Certifying the spin gap of a C₁₂H₁₂ hydrocarbon with one square in the Pariser–Parr–Pople model

The molecule is C₁₂H₁₂, with the SMILES C=CC1=CC(=C)C1=C(C=C)C=C. Its 12 carbons, numbered in that order, have one π orbital each, and the 12 bonds are 1–2–3–4–5–6, 7–8–9–10, 11–12, 3–7, 5–7 and 8–11. The Hamiltonian is H = −Σ tᵢⱼhᵢⱼ + U Σ nᵢ↑nᵢ↓ + Σ Vᵢⱼ(nᵢ − 1)(nⱼ − 1), where hᵢⱼ = Σσ (c†ᵢσ cⱼσ + h.c.) hops along a bond. The hopping tᵢⱼ is 2.2 eV on 2–3, 3–7, 4–5, 5–7, 8–9 and 8–11, and 2.6 eV on the other bonds, with U = 11.26 eV. The geometry is idealized as flat, with bonds of 1.4 Å, regular rings, radial bonds from the rings and 120° angles in the chains; 1–2–3–7, 3–7–8–9, 7–8–9–10 and 7–8–11–12 are trans. The last sum has each pair of atoms once. At r Å apart, Vᵢⱼ is Ohno's form U/√(1 + (Ur/14.4)²) rounded to 0.01 eV, which at the shortest distances gives 7.59 eV at 1.40 Å, 6.11 eV at 1.98 Å and 5.25 eV at 2.425 Å.

For 12 π electrons in this finite lattice model, E(S) is the lowest energy with total spin S. Which spin lies lowest, and by how much?

Bounds are rounded outwards (lower ones down, upper ones up). Gaps and percentages come from the rounded numbers.

The Hückel levels are ±5.7004, ±4.1405, ±3.1330, ±2.6000, ±1.4927 and ±1.0765 eV, so 12 free electrons close a shell below a gap of 2.1530 eV. Atom by atom, the frontier orbitals are (0.28, 0.12, −0.27, −0.53, 0.07, 0.16, 0.38, 0.33, −0.14, −0.34, −0.14, −0.34) at −1.0765 eV and (0.28, −0.12, −0.27, 0.53, 0.07, −0.16, −0.38, 0.33, 0.14, −0.34, 0.14, −0.34) at 1.0765 eV. Atoms 1, 3, 5, 8, 10 and 12 form one sublattice, against six in the other, so Ovchinnikov's rule suggests S = 0. The table has the first four of the seven possible spins.

S | multiplets | free electrons | E(S) ≤ (Lanczos vector)
0 | 226,512 | −36.29 | −26.068
1 | 382,239 | −34.13 | −24.276
2 | 196,625 | −31.15 | −21.946
3 | 44,044 | −25.95 | −18.136

The trial states suggest Δ = E(1) − E(0) ≈ 1.792 eV, but a positive lower bound on Δ needs a lower bound on E(1) above −26.068 eV. We minimize ⟨H⟩ over moments for which ⟨A†B⟩ is a positive semidefinite matrix, and verify the dual solution in interval arithmetic. The sector enters as ⟨A†Z⟩ = 0 for Z = Σnᵢ − 12 and the total Sᶻ − S and S⁺, which annihilate a multiplet's top state. Moments are averaged over particle–hole conjugation. Rung 0 draws A and B from 1, cᵢσ, nᵢ, nᵢ↑nᵢ↓, cᵢ↑cᵢ↓ and the spins Sᵢ, and each later rung adds a family, all together with adjoints, spin-rotated images and i ↔ j.

rung | added | moments | seconds | E(0) ≥ | E(1) ≥ | Δ ≥ | Δ ≤
0 | – | 312 and 552 | 0.4 | −36.286 | −34.133 | −8.065 | 12.010
1 | nᵢ↓cᵢ↑ on the 12 atoms | 408 and 750 | 0.6 | −29.964 | −28.743 | −2.675 | 5.688
2 | c†ᵢσ cⱼσ′ and cᵢσ cⱼσ′ on the 12 bonds | 870 and 1855 | 4.8 | −27.390 | −25.963 | 0.105 | 3.114
3 | Sᶻᵢcⱼ↑ + S⁻ᵢcⱼ↓ on the 12 bonds | 1210 and 2535 | 9.1 | −26.973 | −25.370 | 0.698 | 2.697
4 | nᵢcⱼ↑ on the 12 bonds | 1750 and 3629 | 27 | −26.625 | −25.110 | 0.958 | 2.349

Rung 2 is the first to prove Δ > 0, and the last bracket is 78% as wide as the expected gap. For the other spins, rung 2 without the condition on S⁺ gives E(S) ≥ −23.216 eV for all S ≥ 2. So the ground state is a singlet, as the sublattice count suggested, and these bounds put every other spin at least 0.958 eV higher. The differences of each rung's two lower bounds, 1.221, 1.427, 1.603 and 1.515 eV from rung 1 on, are only estimates. At rung 2, a rotation-invariant mixture with only ⟨S²⟩ ≥ 2 has 870 moments and gives E(1) ≥ −27.191 eV, a loss of 1.228 eV. Keeping Sᶻ = 1 but dropping the condition on S⁺ gives −25.995 eV, a loss of 0.032 eV.

Some uncertified moments at rung 4, beside the trial states', are:

moment | S = 0, optimum | S = 0, trial | S = 1, optimum | S = 1, trial
⟨Sᶻ₁⟩ | 0.000 | 0.000 | 0.113 | 0.064
⟨Sᶻ₂⟩ | 0.000 | 0.000 | 0.003 | −0.005
⟨Sᶻ₃⟩ | 0.000 | 0.000 | 0.075 | 0.052
⟨Sᶻ₄⟩ | 0.000 | 0.000 | 0.235 | 0.276
⟨Sᶻ₅⟩ | 0.000 | 0.000 | 0.007 | −0.010
⟨Sᶻ₆⟩ | 0.000 | 0.000 | 0.106 | 0.062
⟨Sᶻ₇⟩ | 0.000 | 0.000 | 0.130 | 0.160
⟨Sᶻ₈⟩ | 0.000 | 0.000 | 0.105 | 0.158
⟨h₁₂⟩ | 1.735 | 1.776 | 1.552 | 1.673
⟨h₂₃⟩ | 0.723 | 0.645 | 0.909 | 0.768
⟨h₃₄⟩ | 1.440 | 1.554 | 0.973 | 0.970
⟨h₃₇⟩ | 0.683 | 0.585 | 0.891 | 0.997
⟨h₄₅⟩ | 0.659 | 0.587 | 0.791 | 0.672
⟨h₅₆⟩ | 1.653 | 1.719 | 1.480 | 1.620
⟨h₅₇⟩ | 0.606 | 0.514 | 0.655 | 0.563
⟨h₇₈⟩ | 1.458 | 1.535 | 1.034 | 0.849
electrons per orbital at −1.4927 | 1.884 | 1.889 | 1.698 | 1.750
electrons per orbital at −1.0765 | 1.833 | 1.856 | 1.257 | 1.188
electrons per orbital at 1.0765 | 0.167 | 0.144 | 0.743 | 0.812
electrons per orbital at 1.4927 | 0.116 | 0.111 | 0.302 | 0.250